Temple's bound by hand for the lowest S level of charges −2, −1, +4 with masses 1, 3, ∞

Particles 1, 2 and 3 have charges −2, −1, +4 and masses 1, 3, ∞, and move in continuous space. With ħ = 1,
H = p₁²/2 + p₂²/6 − 8/r₁ − 4/r₂ + 2/r₁₂,
where r₁ and r₂ are measured from particle 3.
The S sector has L = 0 and even parity. Its continuum starts at E∞ = −32, the 1s energy of the pair (1, 3). Enclose its lowest level E₁ with a single exponential, relative to the binding energy B = E∞ − E₁.

Bounds are rounded outwards (lower ones down, upper ones up). Gaps and the final percentages come from the printed numbers.

The next level. Removing the positive term 2/r₁₂ lowers the first levels to −56 (1s1s), −38 (1s2s) and −104/3 (1s3s). On 1s1s and 1s2s, r₁₂ has the matrix D ≈ [0.2315, −0.03231; −0.03231, 0.5384], and by Cauchy–Schwarz 1/r₁₂ is at least the operator that is D⁻¹ on them and 0 elsewhere (Bazley's projection). Adding 2D⁻¹ to their energies gives [−47.29, 0.52; 0.52, −34.25], with eigenvalues −47.31 and −34.23. 1s3s and the higher states stay put, so, rounding down, E₂ ≥ −34.7. With no level in between, (H − E₁)(H + 34.7) ≥ 0, which is Temple's E₁ ≥ ⟨H⟩ − σ²/(−34.7 − ⟨H⟩) for a state with ⟨H⟩ < −34.7 and variance σ².

An uncorrelated function. Take φ = exp(−7.5r₁ − 11.5r₂), with θᵢ the angle at particle i:
Hφ/φ = −301/6 − 0.5/r₁ − 1/(6r₂) + 2/r₁₂.
Here ⟨1/r₁⟩ = 7.5, ⟨1/r₂⟩ = 11.5 and ⟨1/r₁₂⟩ ≈ 5.624, so ⟨H⟩ ≈ −50.1667 − 3.7500 − 1.9167 + 11.2480 = −44.5854, which rounds up to −44.585. Also ⟨1/r₁₂²⟩ ≈ 54.46, ⟨1/r₁²⟩ = 112.5, ⟨1/(r₁r₁₂)⟩ = 315675/5776, ⟨1/r₂²⟩ = 264.5 and ⟨1/(r₂r₁₂)⟩ = 420555/5776. The covariances of 1/r₁, 1/r₂ and 1/r₁₂ are
[56.25, 0, 12.47; 0, 132.3, 8.135; 12.47, 8.135, 22.83].
Weighted by the coefficients in Hφ/φ, the diagonal gives 14.1 + 3.7 + 91.3 and the cross terms −30.4, so σ² ≈ 78.7. Subtracting 78.7/9.885 gives −52.55 ≤ E₁ ≤ −44.585.

A correlated function. Take φ = exp(−8r₁ − 12r₂ + 1.1r₁₂):
Hφ/φ = −8521/150 + 8/(15r₁₂) + 8.8 cos θ₁ + 4.4 cos θ₂.
Here ⟨1/r₁₂⟩ ≈ 5.1290, ⟨cos θ₁⟩ ≈ 0.77863 and ⟨cos θ₂⟩ ≈ 0.51909, so ⟨H⟩ ≈ −56.8067 + 2.7355 + 6.8519 + 2.2840 = −44.9353, which rounds up to −44.935. The covariances of 1/r₁₂, cos θ₁ and cos θ₂ are
[18.23, −0.5045, −0.3364; −0.5045, 0.1141, −0.04204; −0.3364, −0.04204, 0.2399].
Weighted by the coefficients in Hφ/φ, the diagonal gives 5.19 + 8.84 + 4.64 and the cross terms −9.57, so σ² ≈ 9.10. Subtracting 9.10/10.235 gives −45.825 ≤ E₁ ≤ −44.935.

For scale, a separate calculation with 91 Hylleraas terms gives −45.07300 ≤ E₁ ≤ −45.07282, whose upper end gives B ≈ 13.1. These are several choices of exp(−αr₁ − βr₂ + γr₁₂), some tuned on a coarse grid:
choice | α, β, γ | E₁ ≤ | σ² | E₁ ≥ | gap/B
hydrogenic | 8, 12, 0 | −44.096 | 102 | −54.96 | 0.83
tuned for ⟨H⟩ at γ = 0 | 7, 11, 0 | −44.744 | 89.4 | −53.65 | 0.68
tuned for Temple at γ = 0 | 7.5, 11.5, 0 | −44.585 | 78.7 | −52.55 | 0.61
tuned for ⟨H⟩ | 7.5, 11.5, 0.75 | −44.985 | 19.58 | −46.889 | 0.15
tuned for Temple | 8, 12, 1.1 | −44.935 | 9.10 | −45.825 | 0.068
exact cusps | 8, 12, 1.5 | −44.832 | 18.26 | −46.635 | 0.14

One more term, ψ = (1 + t f) exp(−8r₁ − 12r₂ + 1.1r₁₂), with t chosen for the lower bound:
f | t | E₁ ≤ | σ² | E₁ ≥ | gap/B
r₁₂² | −0.41 | −44.894 | 8.36 | −45.715 | 0.063
r₁r₂ cos θ₃ | 1.8 | −44.9809 | 5.16 | −45.483 | 0.038
(r₁ − r₂)² | 0.19 | −44.944 | 8.77 | −45.801 | 0.065
r₂² | 1.7 | −44.982 | 8.23 | −45.783 | 0.061
The table leaves out f = r₁₂, r₁r₂, r₁, r₂ and (r₁₂ − r₂), each of which removes under 3% of the lower bound's error. For f = r₁r₂ cos θ₃, in Lehmann's form, E₁ ≥ −34.7 + ‖(H + 34.7)ψ‖²/⟨ψ|H + 34.7|ψ⟩ ≈ −34.7 − (113.860 − 3.69784t + 0.839575t²)/(10.2352 + 0.00787604t − 0.0170076t²), which at t = 1.8 is at least −45.483.

Measured from −45.07282, that function's upper bound is 0.70% of B higher and its lower bound 3.1% lower, against 83% without repulsion. Bazley's small matrix itself gives E₁ ≥ −47.4, which is 18% lower.